Ground state of 18 particles with the inverse-cube repulsion 1/r³ on an open cylinder

18 identical classical particles lie on the cylinder ρ = 1, 0 ≤ z ≤ 8 (ρ is the distance from the z axis). Each of the 153 pairs adds v = 1/r³, with r the straight-line distance. Enclose the lowest energy E₀ over all configurations.

Bounds are rounded outwards (lower ones down, upper ones up). Gaps come from the printed bounds.

The tangent in r² at r = 6 gives v ≥ 0.011574 − 0.00019291r² (rounded outwards). All points lie in a ball of squared radius 17, so Σ_pairs r² ≤ 5508, and E₀ ≥ 0.70. A regular 18-gon at ρ = 1 has the distances 0.347, 0.684, 1, 1.286, 1.532, 1.732, 1.879, 1.97, 2. Unrounded, they give v = 23.9, 3.12, 1.00, 0.471, 0.278, 0.192, 0.151, 0.131, 0.125, so E₀ ≤ 528.

The best of 600 numerical descents (point group D3d), with its particles grouped by place on the meridian, and with distances and energies from the unrounded positions:
particles | ρ | z | azimuths φ (°) | nearest r | Σv within
3 | 1 | 0 | 0 120 240 | 1.732 | 0.5774
3 | 1 | 1.536 | 60 180 300 | 1.732 | 0.5774
3 | 1 | 3.175 | 0 120 240 | 1.732 | 0.5774
3 | 1 | 4.825 | 60 180 300 | 1.732 | 0.5774
3 | 1 | 6.464 | 0 120 240 | 1.732 | 0.5774
3 | 1 | 8 | 60 180 300 | 1.732 | 0.5774
Pairs between rows add 6.5051. The total, verified and rounded up, gives E₀ ≤ 9.970.

Let K(x, x′) = Σ_m K_m(s, s′) cos m(φ − φ′), s being the place on the meridian. If each K_m is a positive semidefinite form in a few functions of s, then Σ_ij K, with i = j included, is a sum of squares. Subtracting it and sharing the one-body terms among the pairs gives E₀ ≥ 153 min [v − 2K(x, x′) + W(x) + W(x′)] with W = −K(x, x)/17. With functions adapted to the trial configuration above, a semidefinite program picks K at sampled positions, and the minimum is then bounded rigorously on small cells that cover all positions. Its dual, the relaxed optimum, is a pair distribution that no configuration need have. The table gives its (uncertified) particle count and mean z in zones cut midway between the rows above. Gaps are relative to 18a|v′(a)| = 10.4, with a = 1.73 the median nearest distance.
functions for m = 0, 1, … | relaxed optimum | lower bound | gap | seconds
5 3 | 4.25 at 0.01, 1.94 at 1.47, 2.9 at 3.08, 2.74 at 4.99, 1.92 at 6.56, 4.25 at 7.99 | 6.37 | 35% | 5.2
7 5 2 | 4.14 at 0.04, 2.16 at 1.77, 2.81 at 3.28, 2.62 at 4.8, 2.11 at 6.24, 4.16 at 7.97 | 8.25 | 17% | 5.1
10 8 6 3 | 3.61 at ≈0, 2.41 at 1.61, 2.99 at 3.15, 2.91 at 4.84, 2.47 at 6.37, 3.61 at 8 | 9.610 | 3.5% | 6.0
13 12 10 8 6 | 3.41 at ≈0, 2.79 at 1.64, 2.86 at 3.23, 2.75 at 4.8, 2.79 at 6.36, 3.4 at 8 | 9.852 | 1.1% | 9.1
13 12 12 12 12 9 4 | 3.38 at ≈0, 2.81 at 1.64, 2.84 at 3.22, 2.79 at 4.8, 2.8 at 6.36, 3.38 at 8 | 9.878 | 0.88% | 16

Of the best kernel's gap of 0.092 (with shares from unrounded values), 46% is the trial's Σ_ij K, led by m = 0 (44%). Passing from sampled positions to whole cells loses 16%, and the rest is pairs above the minimum.

The number n of particles with 0.75 < z < 7.25 is 12 in the trial and 11.24 in the best kernel's relaxed optimum. Once n is fixed, pairs with two, one or no particles there can have separate minima. For n = 12 a new kernel gives 66 × 0.070833 + 72 × 0.066286 + 15 × 0.032998 ≥ 9.942. One more kernel is made for n = 0 to 11 together and one for n = 13 to 18 together (72 s in all), and each n takes the best bound from any kernel, the earlier ones included:
n | E, at least
0 to 9 | 9.991
10 | 9.939
11 | 9.885
12 | 9.942
13 | 10.188
14 | 10.455
15 to 18 | 10.694
Bounds above 9.970 rule out all but n = 10 to 12 for a ground state. In all, 9.885 ≤ E₀ ≤ 9.970, a gap of 0.82% against the tangent's 89%.